Onsager's bound for 35 line charges in an anisotropic harmonic trap

35 classical line charges (or point vortices) move in a plane: 25 of kind A (charge q = 1), 6 of kind B (charge q = 3) and 4 of kind C (charge q = 13). A pair at distance r has the energy −qq′ ln r, and the trap gives each particle q(2x² + 3y²)/2. Enclose the lowest energy E₀.

Bounds are rounded outwards (lower ones down, upper ones up). Gaps come from the printed bounds.

Onsager's idea is to smear each charge over a disc of radius a. By Newton's theorem that can only lower the repulsions, and it adds the self-energy q²(1/8 − ½ ln a). The result is a charged fluid, whose energy is convex in its density, so it can't lie below the fluid's equilibrium.

The fluid. A uniform ellipse with charge Q = 95 and semi-axes X, Y has the inner field 2Q(x/X, y/Y)/(X + Y). To cancel the trap it needs X(X + Y) = 95 and Y(X + Y) = 190/3. So (X + Y)² = 475/3, X = 7.5498 and Y = 5.0332. Its energy is Q²[3/8 − ½ ln((X + Y)/2)] = 9025[3/8 − ¼ ln(475/12)] = −4915.033.

Smearing also raises a particle's trap energy by (5/8)qa². The two costs are least at a² = (2/5)q, when the disc has the fluid's density, and then total q²(3/8 − ½ ln a). The table uses the unrounded a.
kind | a | cost each | cost in all
A | 0.6325 | 0.60407 | 15.102
B | 1.0954 | 2.96478 | 17.789
C | 2.2804 | −6.28083 | −25.123
Subtracting 7.768 gives E₀ ≥ −4922.801.

The best of 300 numerical descents gives −4922.801 ≤ E₀ ≤ −4922.046. Smearing adds 75.50 to each of its second moments Σqx², which the table compares with the fluid's.
axis | fluid's edge | farthest particle | fluid's moment | crystal's | smeared crystal's
x | 7.55 | 7.14 | 1354 | 1279 | 1355
y | 5.03 | 4.55 | 601.7 | 526.0 | 601.5

Overlapping discs account for 11.4% of the gap (uncertified, from unrounded values): 16 AA pairs within 1.26, the closest at 1.02 (3.0%); 16 AB pairs within 1.73, the closest at 1.48 (2.8%); 20 AC pairs within 2.91, the closest at 2.62 (4.6%); 1 BB pair within 2.19, the closest at 2.16 (under 0.1%); 8 BC pairs within 3.38, the closest at 3.19 (1.0%) and 1 CC pair within 4.56, the closest at 4.54 (under 0.1%). The rest is the smeared crystal's energy above the fluid's. Relative to Σq² = 755, the gap is 0.10%. Other shapes, each at its best size, do no better:
smearing | lower bound | gap
hollow rings | −4959.3 | 4.9%
Gaussian clouds | −4937.4 | 2.0%
discs of one radius, 1.783 | −4979.9 | 7.7%